Local energies for a lattice exciton on a ring of eight sites

The bonds ⟨ij⟩ are 1–2, 1–8, 2–3, 3–4, 4–5, 5–6, 6–7, 7–8. An electron hops with amplitude −t and a hole with −t′. They have energy U on the same site and V on bonded sites. Enclose the lowest eigenvalue E₀ for
  (a) t = 1; t′ = 4; U = −3; V = −1
  (b) t = 1; t′ = 2; U = −12; V = 0
  (c) t = 1; t′ = 4; U = −2; V = 0

Bounds are rounded outwards (lower ones down, upper ones up). Percentages come from the rounded numbers as printed.

(a) Let ψ depend on the particles' sites, in the order named. No off-diagonal element is positive, so by Perron–Frobenius some ground state is nonnegative and has every symmetry. Up to the site permutations (1 2 3 4 5 6 7 8) and (1 3)(4 8)(5 7), the amplitudes (with their weights) are ψ₁ on [1,1] (8), ψ₂ on [1,2] (16), ψ₃ on [1,3] (16), ψ₄ on [1,4] (16), ψ₅ on [1,5] (8). The weight w counts the configurations that share an amplitude. H is symmetric for the squared norm Σ wψ², and ⟨H⟩ = Σ wψ(Hψ)/Σ wψ². On the amplitudes, H acts as
  (Hψ)₁ = −3ψ₁ − 10ψ₂
  (Hψ)₂ = −5ψ₁ − ψ₂ − 5ψ₃
  (Hψ)₃ = −5ψ₂ − 5ψ₄
  (Hψ)₄ = −5ψ₃ − 5ψ₅
  (Hψ)₅ = −10ψ₄
The row sums are −13, −11, −10, −10, −10, so E₀ ≥ −13 (Gershgorin).

For any positive ψ, the lowest level is a weighted average of the entry-by-entry ratios Hψ/ψ, as the overlap of ψ with that nonnegative ground state shows. So the least ratio is a lower bound (Barta), while ⟨H⟩ is an upper bound. ψ = (6, 5, 4, 4, 4) gives Hψ = (−68, −55, −45, −40, −40), with ratios of about −11.33, −11, −11.25, −10, −10. The least gives E₀ ≥ −34/3 ≥ −11.3334, and ⟨H⟩ = (−3264 − 4400 − 2880 − 2560 − 1280)/(288 + 400 + 256 + 256 + 128) = −899/83 ≤ −10.8313.

ψ = (10, 8, 6, 5, 5) gives Hψ = (−110, −88, −65, −55, −50), with ratios of about −11, −11, −10.83, −11, −10. The least gives E₀ ≥ −11, and ⟨H⟩ = (−8800 − 11264 − 6240 − 4400 − 2000)/(800 + 1024 + 576 + 400 + 200) = −4088/375 ≤ −10.9013.

ψ = (86, 68, 49, 39, 36) gives Hψ = (−938, −743, −535, −425, −390), with ratios of about −10.91, −10.93, −10.92, −10.90, −10.83. The least gives E₀ ≥ −743/68 ≥ −10.9265, and ⟨H⟩ = (−645344 − 808384 − 419440 − 265200 − 112320)/(59168 + 73984 + 38416 + 24336 + 10368) = −3197/293 ≤ −10.9112.

Hence −10.9265 ≤ E₀ ≤ −10.9112, a gap of 0.19% of the trial energy's depth below the best unsymmetrized configuration (at −3). Numerically (uncertified) E₀ ≈ −10.9113, so the lower bound has over 99% of the slack.

(b) Now
  (Hψ)₁ = −12ψ₁ − 6ψ₂
  (Hψ)₂ = −3ψ₁ − 3ψ₃
  (Hψ)₃ = −3ψ₂ − 3ψ₄
  (Hψ)₄ = −3ψ₃ − 3ψ₅
  (Hψ)₅ = −6ψ₄
The row sums are −18, −6, −6, −6, −6, so E₀ ≥ −18.

ψ = (3, 1, 1, 1, 1) gives Hψ = (−42, −12, −6, −6, −6), with ratios −14, −12, −6, −6, −6. The least gives E₀ ≥ −14, and ⟨H⟩ = (−1008 − 192 − 96 − 96 − 48)/(72 + 16 + 16 + 16 + 8) = −45/4 = −11.25.

ψ = (8, 2, 1, 1, 1) gives Hψ = (−108, −27, −9, −6, −6), with ratios −13.5, −13.5, −9, −6, −6. The least gives E₀ ≥ −27/2 = −13.5, and ⟨H⟩ = (−6912 − 864 − 144 − 96 − 48)/(512 + 64 + 16 + 16 + 8) = −144/11 ≤ −13.0909.

ψ = (80, 19, 5, 2, 1) gives Hψ = (−1074, −255, −63, −18, −12), with ratios of about −13.425, −13.42, −12.6, −9, −12. The least gives E₀ ≥ −13.425, and ⟨H⟩ = (−687360 − 77520 − 5040 − 576 − 96)/(51200 + 5776 + 400 + 64 + 8) ≤ −13.4137.

Hence −13.425 ≤ E₀ ≤ −13.4137, a gap of 0.80% of the trial energy's depth below the best unsymmetrized configuration (at −12). Numerically E₀ ≈ −13.4166, so the lower bound has 74% of the slack.

(c) Now
  (Hψ)₁ = −2ψ₁ − 10ψ₂
  (Hψ)₂ = −5ψ₁ − 5ψ₃
  (Hψ)₃ = −5ψ₂ − 5ψ₄
  (Hψ)₄ = −5ψ₃ − 5ψ₅
  (Hψ)₅ = −10ψ₄
The row sums are −12, −10, −10, −10, −10, so E₀ ≥ −12.

ψ = (6, 5, 5, 5, 5) gives Hψ = (−62, −55, −50, −50, −50), with ratios of about −10.33, −11, −10, −10, −10. The least gives E₀ ≥ −11, and ⟨H⟩ = (−2976 − 4400 − 4000 − 4000 − 2000)/(288 + 400 + 400 + 400 + 200) = −2172/211 ≤ −10.2938.

ψ = (18, 15, 13, 12, 12) gives Hψ = (−186, −155, −135, −125, −120), with ratios of about −10.33, −10.33, −10.38, −10.42, −10. The least gives E₀ ≥ −125/12 ≥ −10.4167, and ⟨H⟩ = (−26784 − 37200 − 28080 − 24000 − 11520)/(2592 + 3600 + 2704 + 2304 + 1152) = −3987/386 ≤ −10.3290.

ψ = (90, 75, 65, 59, 57) gives Hψ = (−930, −775, −670, −610, −590), with ratios of about −10.33, −10.33, −10.31, −10.34, −10.35. The least gives E₀ ≥ −590/57 ≥ −10.3509, and ⟨H⟩ = (−669600 − 930000 − 696800 − 575840 − 269040)/(64800 + 90000 + 67600 + 55696 + 25992) ≤ −10.3301.

Hence −10.3509 ≤ E₀ ≤ −10.3301, a gap of 0.25% of the trial energy's depth below the best unsymmetrized configuration (at −2). Numerically E₀ ≈ −10.3302, so the lower bound has over 99% of the slack.